Testing 16 moments of four fermion modes

The c are fermion operators, and n = c†c. Does any state have these means?
  (a) ⟨n₁⟩ = 0.64, ⟨n₃⟩ = 0.32, ⟨n₄⟩ = 0.2, ⟨n₁n₂⟩ = 0.64, ⟨n₁n₃⟩ = 0, ⟨n₁n₄⟩ = 0, ⟨n₂n₃⟩ = 0.16, ⟨n₂n₄⟩ = 0.04, ⟨n₃n₄⟩ = 0.16, ⟨c†₁c₄⟩ = 0.16, ⟨n₂c†₁c₃⟩ = −0.32, ⟨n₂c†₁c₄⟩ = 0.16, ⟨n₃c†₁c₄⟩ = 0, ⟨n₃c†₂c₄⟩ = 0.36, ⟨n₄c†₁c₃⟩ = 0, ⟨c†₁c†₄c₃c₂⟩ = 0
  (b) ⟨n₁⟩ = 0.2, ⟨n₃⟩ = 0.6, ⟨n₄⟩ = 0.84, ⟨n₁n₂⟩ = 0.16, ⟨n₁n₃⟩ = 0.04, ⟨n₁n₄⟩ = 0, ⟨n₂n₃⟩ = 0.16, ⟨n₂n₄⟩ = 0.44, ⟨n₃n₄⟩ = 0.2, ⟨c†₁c₄⟩ = −0.32, ⟨n₂c†₁c₃⟩ = −0.16, ⟨n₂c†₁c₄⟩ = −0.32, ⟨n₃c†₁c₄⟩ = 0, ⟨n₃c†₂c₄⟩ = −0.5, ⟨n₄c†₁c₃⟩ = 0.1, ⟨c†₁c†₄c₃c₂⟩ = −0.1
  (c) ⟨n₁⟩ = 0.4, ⟨n₃⟩ = 0.7, ⟨n₄⟩ = 0.3, ⟨n₁n₂⟩ = 0.4, ⟨n₁n₃⟩ = 0, ⟨n₁n₄⟩ = 0.2, ⟨n₂n₃⟩ = 0.3, ⟨n₂n₄⟩ = 0.1, ⟨n₃n₄⟩ = 0, ⟨c†₁c₄⟩ = 0.4, ⟨n₂c†₁c₃⟩ = 0.3, ⟨n₂c†₁c₄⟩ = 0.2, ⟨n₃c†₁c₄⟩ = 0, ⟨n₃c†₂c₄⟩ = −0.2, ⟨n₄c†₁c₃⟩ = −0.1, ⟨c†₁c†₄c₃c₂⟩ = −0.1
  (d) ⟨n₁⟩ = 0.5, ⟨n₃⟩ = 0.1, ⟨n₄⟩ = 0.8, ⟨n₁n₂⟩ = 0.1, ⟨n₁n₃⟩ = 0, ⟨n₁n₄⟩ = 0.4, ⟨n₂n₃⟩ = 0.1, ⟨n₂n₄⟩ = 0.4, ⟨n₃n₄⟩ = 0, ⟨c†₁c₄⟩ = 0.2, ⟨n₂c†₁c₃⟩ = 0.1, ⟨n₂c†₁c₄⟩ = 0.1, ⟨n₃c†₁c₄⟩ = 0, ⟨n₃c†₂c₄⟩ = −0.1, ⟨n₄c†₁c₃⟩ = 0, ⟨c†₁c†₄c₃c₂⟩ = 0.2

(a) For A = x₁·c†₁c₃c₂ + x₂·n₃c₁ + x₃·c†₄c₂c₁ + x₄·c†₄c₃c₂ with real x, every state has ⟨A†A + AA†⟩ = xᵀMx ≥ 0 (the T2 condition). Here Mᵢⱼ is the real part of ⟨Oᵢ†Oⱼ + OⱼOᵢ†⟩, for the operators O in A. The given means are real, so the adjoint of each operator has the same mean:
  M₁₁ = ⟨n₁⟩ − ⟨n₁n₂⟩ − ⟨n₁n₃⟩ + ⟨n₂n₃⟩; M₁₂ = 0; M₁₃ = 0; M₁₄ = ⟨c†₁c₄⟩ − ⟨n₂c†₁c₄⟩ − ⟨n₃c†₁c₄⟩
  M₂₂ = ⟨n₃⟩; M₂₃ = ⟨n₃c†₂c₄⟩; M₂₄ = −⟨c†₁c†₄c₃c₂⟩
  M₃₃ = ⟨n₄⟩ + ⟨n₁n₂⟩ − ⟨n₁n₄⟩ − ⟨n₂n₄⟩; M₃₄ = −⟨n₂c†₁c₃⟩ + ⟨n₄c†₁c₃⟩
  M₄₄ = ⟨n₄⟩ + ⟨n₂n₃⟩ − ⟨n₂n₄⟩ − ⟨n₃n₄⟩
With the given numbers, M = [[0.16, 0, 0, 0], [0, 0.32, 0.36, 0], [0, 0.36, 0.8, 0.32], [0, 0, 0.32, 0.16]]. No principal 2 × 2 minor is negative. Completing squares,
  25xᵀMx = 4x₁² + 4(2x₃ + x₄)² + (1/4)(9x₂ + 4x₃)² − (49/4)x₂².

The squared forms are independent, so a negative coefficient makes xᵀMx negative for some x, and no state has these means. For example, A = n₃c₁ − c†₄c₂c₁ + c†₄c₃c₂ demands ⟨n₃⟩ + 2⟨n₄⟩ + ⟨n₁n₂⟩ − ⟨n₁n₄⟩ + ⟨n₂n₃⟩ − 2⟨n₂n₄⟩ − ⟨n₃n₄⟩ + 2⟨n₂c†₁c₃⟩ − 2⟨n₃c†₂c₄⟩ − 2⟨n₄c†₁c₃⟩ − 2⟨c†₁c†₄c₃c₂⟩ ≥ 0, but 0.32 + 2·0.2 + 0.64 + 0.16 − 2·0.04 − 0.16 + 2·(−0.32) − 2·0.36 = −0.08.

(b) With the given numbers, M = [[0.16, 0, 0, 0], [0, 0.6, −0.5, 0.1], [0, −0.5, 0.56, 0.26], [0, 0.1, 0.26, 0.36]]. Completing squares,
  50xᵀMx = 8x₁² + (5/6)(6x₂ − 5x₃ + x₄)² + (103/6)(x₃ + x₄)² − 10x₃².

No state has these means: A = n₃c₁ + c†₄c₂c₁ − c†₄c₃c₂ demands ⟨n₃⟩ + 2⟨n₄⟩ + ⟨n₁n₂⟩ − ⟨n₁n₄⟩ + ⟨n₂n₃⟩ − 2⟨n₂n₄⟩ − ⟨n₃n₄⟩ + 2⟨n₂c†₁c₃⟩ + 2⟨n₃c†₂c₄⟩ − 2⟨n₄c†₁c₃⟩ + 2⟨c†₁c†₄c₃c₂⟩ ≥ 0, but 0.6 + 2·0.84 + 0.16 + 0.16 − 2·0.44 − 0.2 + 2·(−0.16) + 2·(−0.5) − 2·0.1 + 2·(−0.1) = −0.2.

(c) With the given numbers, M = [[0.3, 0, 0, 0.2], [0, 0.7, −0.2, 0.1], [0, −0.2, 0.4, −0.4], [0.2, 0.1, −0.4, 0.5]]. Completing squares,
  10xᵀMx = (1/3)(3x₁ + 2x₄)² + (−x₂ + 2x₃ − 2x₄)² + (1/6)(6x₂ − x₄)² − (1/2)x₄².

No state has these means: A = c†₁c₃c₂ − 2c†₄c₂c₁ − 2c†₄c₃c₂ demands ⟨n₁⟩ + 8⟨n₄⟩ − 4⟨c†₁c₄⟩ + 3⟨n₁n₂⟩ − ⟨n₁n₃⟩ − 4⟨n₁n₄⟩ + 5⟨n₂n₃⟩ − 8⟨n₂n₄⟩ − 4⟨n₃n₄⟩ − 8⟨n₂c†₁c₃⟩ + 4⟨n₂c†₁c₄⟩ + 4⟨n₃c†₁c₄⟩ + 8⟨n₄c†₁c₃⟩ ≥ 0, but 0.4 + 8·0.3 − 4·0.4 + 3·0.4 − 4·0.2 + 5·0.3 − 8·0.1 − 8·0.3 + 4·0.2 + 8·(−0.1) = −0.1.

(d) With the given numbers, M = [[0.5, 0, 0, 0.1], [0, 0.1, −0.1, −0.2], [0, −0.1, 0.1, −0.1], [0.1, −0.2, −0.1, 0.5]]. Completing squares,
  10xᵀMx = (1/5)(5x₁ + x₄)² + (x₂ − x₃ − 2x₄)² + (1/20)(−15x₃ + 4x₄)² − (45/4)x₃².

No state has these means: A = 2n₃c₁ + c†₄c₂c₁ + c†₄c₃c₂ demands 4⟨n₃⟩ + 2⟨n₄⟩ + ⟨n₁n₂⟩ − ⟨n₁n₄⟩ + ⟨n₂n₃⟩ − 2⟨n₂n₄⟩ − ⟨n₃n₄⟩ − 2⟨n₂c†₁c₃⟩ + 4⟨n₃c†₂c₄⟩ + 2⟨n₄c†₁c₃⟩ − 4⟨c†₁c†₄c₃c₂⟩ ≥ 0, but 4·0.1 + 2·0.8 + 0.1 − 0.4 + 0.1 − 2·0.4 − 2·0.1 + 4·(−0.1) − 4·0.2 = −0.4.